Weighted cluster bounds for the Hubbard model on a chain with four-rings, pentagons and five sites per cell at n = 1

Spin-½ electrons move on an infinite one-dimensional lattice with sites A, B, C, D and E in each cell. Each cell's bonds, with the far end's cell offset in brackets, are of four types:
  α: A–C, A–E
  β: A–D, D–A(1)
  γ: B–C, B–E
  δ: C–C(1), E–E(1)
Coordination numbers are 4 for A, C and E, and 2 for B and D.

  H = −Σ_bonds t T_ij + Σ_sites U d_i,

with T_ij = Σ_σ (c†_iσ c_jσ + h.c.), n_i = n_i↑ + n_i↓ and d_i = n_i↑ n_i↓. Here t = 1 and U = 1. There is n = 1 electron per site, and e is the ground-state energy per site. How well do clusters of 2 to 8 sites, and stars, bound e from below?

Bounds are rounded outwards (lower ones down, upper ones up), and levels are rounded down unless marked “about”. Unless stated otherwise, gaps and percentages come from the printed numbers.

Single bonds. Sharing each site's terms equally among its bonds writes H − μ Σ n_i, with μ = 0.5, as a sum of two-site operators h.
  α, 2 per cell (1 = A, 2 = C): h = −T_12 + 0.25(d_1 + d_2) − 0.125(n_1 + n_2). With N = 0 to 4 electrons the lowest levels are 0, −1.125, −0.125 − 0.125√257 ≥ −2.1290, −1.125 and 0.
  β, 2 per cell (1 = A, 2 = D): h = −T_12 + 0.25 d_1 + 0.5 d_2 − 0.125 n_1 − 0.25 n_2. The levels are 0, −0.1875 − 0.0625√257 ≥ −1.1895, −0.1875 − 0.0625√1033 ≥ −2.1963, −0.1875 − 0.0625√257 ≥ −1.1895 and 0.
  γ, 2 per cell (1 = B, 2 = C): h = −T_12 + 0.5 d_1 + 0.25 d_2 − 0.25 n_1 − 0.125 n_2. The levels are 0, −0.1875 − 0.0625√257 ≥ −1.1895, −0.1875 − 0.0625√1033 ≥ −2.1963, −0.1875 − 0.0625√257 ≥ −1.1895 and 0.
  δ, 2 per cell (1 = C, 2 = C): the same h as α.
A cell has ⟨Σ n_i⟩ = 5, so e ≥ [2 × (−2.129) + 2 × (−2.1963) + 2 × (−2.1963) + 2 × (−2.129) + 0.5 × 5]/5 ≥ −2.9603.

Stars. Give each site its own terms, with μ = 0.5, and half of each of its bonds. Its neighbours then enter through a single orbital 2, with hopping ½√(Σt²).
  A: Σt² = 4 × 1², so h = −T_12 + d_1 − 0.5 n_1, with lowest level −0.25 − 0.25√65 ≥ −2.2656 at N = 2.
  B: Σt² = 2 × 1², so h = −√0.5 T_12 + d_1 − 0.5 n_1, with lowest level −0.25 − 0.25√33 ≥ −1.6862 at N = 2.
  C and E: Σt² = 4 × 1², so h = −T_12 + d_1 − 0.5 n_1, with lowest level −0.25 − 0.25√65 ≥ −2.2656 at N = 2.
  D: Σt² = 2 × 1², so h = −√0.5 T_12 + d_1 − 0.5 n_1, with lowest level −0.25 − 0.25√33 ≥ −1.6862 at N = 2.
So e ≥ [−2.2656 − 1.6862 + 2 × (−2.2656) − 1.6862 + 0.5 × 5]/5 ≥ −1.5339.

Upper bounds come from trial states. Uncorrelated sites, filled at random so as to minimize just the on-site terms, have energy 0. A Hartree–Fock state with no appreciable local spins and about equal densities on equivalent sites gives e ≤ −1.2781. Matrix-product states of bond dimension 16, 40 and 100 give e ≤ −1.0766, −1.2108 and −1.2601. A gap is the distance from a lower bound to −1.2781, relative to the energy 1.2781 gained over the uncorrelated sites.

Anderson's clusters. Averaging a ground state over the lattice's symmetries keeps its energy and gives equivalent terms equal means. The equivalent sites are C ~ E. So if a cluster operator h has the same total coefficient, for each type of term, as one cell of H − μ Σ n_i, then 5e − 5μ = ⟨h⟩, which is at least the lowest level λ of h over all sectors of particle number and Sᶻ. Each bound has its own best μ, and a cluster's means refer to a mixture of the lowest states of h with the right density. Several clusters (I, II, …) may share h, and then their λ add. In equal sharing, each of them counts once for every symmetric copy that it has per cell. The table gives the lower bound on e when each total is shared equally, and when the shares are optimized. Sites are named by position, so B1 is site B of cell 1.
row | sites | shape | bonds | largest sector | equal weights | optimized | gap | seconds
(a) | A0 B0 C0; A0 C0 D0; A0 C0 C1 | path; path; path | 1α 1γ; 1α 1β; 1α 1δ | 9 | −2.3441 | −2.2920 | 79% | 0.1
(b) | A0 B0 C0; A0 D0 A1; B0 C0 C1 | path; path; path | 1α 1γ; 2β; 1γ 1δ | 9 | −2.1688 | −2.1479 | 68% | 0.1
(c) | A0 B0 C0 D0; A0 C0 D0 C1 | path; path | 1α 1β 1γ; 1α 1β 1δ | 36 | −2.2919 | −2.2918 | 79% | 0.1
(d) | A0 B0 C0 C1; A0 D0 A1 D1 | star; path | 1α 1γ 1δ; 3β | 36 | −1.7962 | −1.7361 | 36% | 0.2
(e) | A0 B0 C0 D0 C1 | tree | 1α 1β 1γ 1δ | 100 | −1.8769 | −1.8607 | 46% | 0.1
(f) | A0 B0 C0 D0 E0 C1 | 4-ring, two dangling sites | 2α 1β 2γ 1δ | 400 | −1.9323 | −1.8082 | 41% | 0.3
(g) | C0 D0 A1 B1 C1 C2 | tree | 1α 1β 1γ 2δ | 400 | −1.7630 | −1.7204 | 35% | 0.2
(h) | A0 B0 C0 D0 E0 A1 C1 | 4-ring, 5-ring | 3α 2β 2γ 1δ | 1225 | −1.7228 | −1.6225 | 27% | 1
(i) | C0 D0 A1 B1 C1 D1 E1 | 4-ring, three dangling sites | 2α 2β 2γ 1δ | 1225 | −1.7278 | −1.6072 | 26% | 1
(j) | A0 B0 C0 D0 E0 A1 C1 E1 | 4-ring, two 5-rings | 4α 2β 2γ 2δ | 4900 | −1.6512 | −1.5774 | 23% | 8
(k) | C0 D0 A1 B1 C1 D1 E1 C2 | 4-ring, four dangling sites | 2α 2β 2γ 2δ | 4900 | −1.5243 | −1.4417 | 13% | 4
With equal weights (c), (e) and (f) each lose to some smaller cluster. At equal size, optimized (g) beats (f), (i) beats (h) and (k) beats (j) despite having fewer bonds.

Number the sites as listed, from 1. Row (a) has bonds α 13, γ 23 in I, α 12, β 13 in II and α 12, δ 23 in III. Its optimized weights, at μ = 0.5, round to
  h on I = −0.66 T_13 − 2 T_23 − 0.01 d_1 + d_2 + 0.56 d_3 + 0.01 n_1 − 0.5 n_2 − 0.28 n_3.
  h on II = −0.67 T_12 − 2 T_13 + 1.02 d_1 − 0.01 d_2 + d_3 − 0.51 n_1 + 0.01 n_2 − 0.5 n_3.
  h on III = −0.67 T_12 − 2 T_23 − 0.01 d_1 + 0.98 d_2 + 0.47 d_3 − 0.49 n_2 − 0.24 n_3.
With 0, 1, 2, … electrons the lowest levels are about 0.00, −2.48, −4.616, −4.613, −4.607, −2.47, 0.01 on I; 0.00, −2.59, −4.748, −4.745, −4.739, −2.58, 0.01 on II; 0.00, −2.47, −4.599, −4.602, −4.609, −2.48, −0.02 on III. The proved minima give e ≥ [−4.6165 − 4.7485 − 4.6089 + 0.5 × 5]/5 ≥ −2.2948. A separate certificate, not shown, has less rounded coefficients, and its own minima over all particle numbers give −2.2920.

Row (d) has bonds α 13, γ 23, δ 34 in I and β 12 23 34 in II. Its optimized weights, at μ = 0.5, round to
  h on I = −2 T_13 − 2 T_23 − 2 T_34 + 0.06 d_1 + d_2 + 2.06 d_3 − 0.06 d_4 − 0.03 n_1 − 0.5 n_2 − 1.03 n_3 + 0.03 n_4.
  h on II = −0.57 T_12 − T_23 − 0.43 T_34 + 0.16 d_1 + 0.78 d_3 + 0.92 d_2 + 0.08 d_4 − 0.08 n_1 − 0.39 n_3 − 0.46 n_2 − 0.04 n_4.
The levels are about 0.00, −4.10, −7.61, −7.836, −7.836, −7.836, −7.61, −4.10, 0.00 on I; 0.00, −1.60, −2.89, −3.14, −3.345, −3.14, −2.89, −1.60, 0.00 on II. The proved minima give e ≥ [−7.8360 − 3.3447 + 0.5 × 5]/5 ≥ −1.7362. A separate certificate with less rounded coefficients gives −1.7361.

Row (g) has bonds α 35, β 23, γ 45, δ 15 56. Its optimized weights, at μ = 0.5, round to
  h = −2 T_35 − 2 T_23 − 2 T_45 − 2(T_15 + T_56)/2 + d_3 + d_4 + 2 d_5 + d_2 − 0.5 n_3 − 0.5 n_4 − n_5 − 0.5 n_2.
The levels are about 0.00, −4.15, −7.87, −9.58, −11.05, −11.102, −11.102, −11.102, −11.05, −9.58, −7.87, −4.15, 0.00. The proved minimum gives e ≥ [−11.1020 + 0.5 × 5]/5 = −1.7204.

Row (k) has bonds α 35 37, β 23 36, γ 45 47, δ 15 58. In its certificate, at μ = 0.5, h is the sum over rows of the coefficient times the average of the operators.
operators | equal share | mean at equal shares (uncertified) | optimized coefficient, rounded
T_ij on α bonds, total −2:
  T_35 | 1/2 | 0.51 | −1.32
  T_37 | 1/2 | 0.69 | −0.68
T_ij on γ bonds, total −2:
  T_45 | 1/2 | 0.68 | −1.63
  T_47 | 1/2 | 1.66 | −0.37
d_i on C and E, total 2:
  d_1, d_8 | 1/2 | 0.16 | 0
  d_5 | 1/4 | 0.24 | 1.91
  d_7 | 1/4 | 0.22 | 0.09
n_i on C and E, total −1:
  n_1, n_8 | 1/2 | 1.00 | 0
  n_5 | 1/4 | 1.00 | −0.96
  n_7 | 1/4 | 1.00 | −0.04
The terms that leave no choice add −2(T_23 + T_36)/2 − 2(T_15 + T_58)/2 + d_3 + d_4 + (d_2 + d_6)/2 − 0.5 n_3 − 0.5 n_4 − 0.5(n_2 + n_6)/2.
The levels are about 0.00, −3.38, −6.34, −7.76, −9.05, −9.35, −9.58, −9.708, −9.708, −9.708, −9.58, −9.34, −9.04, −7.75, −6.33, −3.37, 0.00. The proved minimum gives e ≥ [−9.7085 + 0.5 × 5]/5 = −1.4417. Equal weights let ⟨T_47⟩ exceed ⟨T_45⟩ by 0.98, and the optimum brings both to about 1.24.

Reweighting (k) gains 0.0826, or 34% of its gap at equal weights. By the unrounded bounds of separate runs, reweighting only T_ij gives 79% of that gain, only d_i gives 4% and only n_i gives under 1%. Reweighting all but T_ij gives 14%, all but d_i gives 79% and all but n_i gives 87%.

The gap 0.1636 of (k) splits among the terms of H by the difference of their uncertified means:
term | coefficient per site | mean in the bound | in the best trial state | part of the gap
T_ij on α bonds | −0.4 | 0.63212 | 0.63063 | 0.0006
T_ij on β bonds | −0.4 | 1.25259 | 1.15451 | 0.0392
T_ij on γ bonds | −0.4 | 1.24163 | 1.14895 | 0.0371
T_ij on δ bonds | −0.4 | 1.00005 | 0.88651 | 0.0454
d_i on A | 0.2 | 0.22840 | 0.26419 | 0.0072
d_i on B | 0.2 | 0.21024 | 0.23100 | 0.0042
d_i on C and E | 0.4 | 0.22318 | 0.25274 | 0.0118
d_i on D | 0.2 | 0.15935 | 0.24973 | 0.0181

Result: −1.4417 ≤ e ≤ −1.2781, a gap of 13%. The lower bound comes from row (k), as worked above.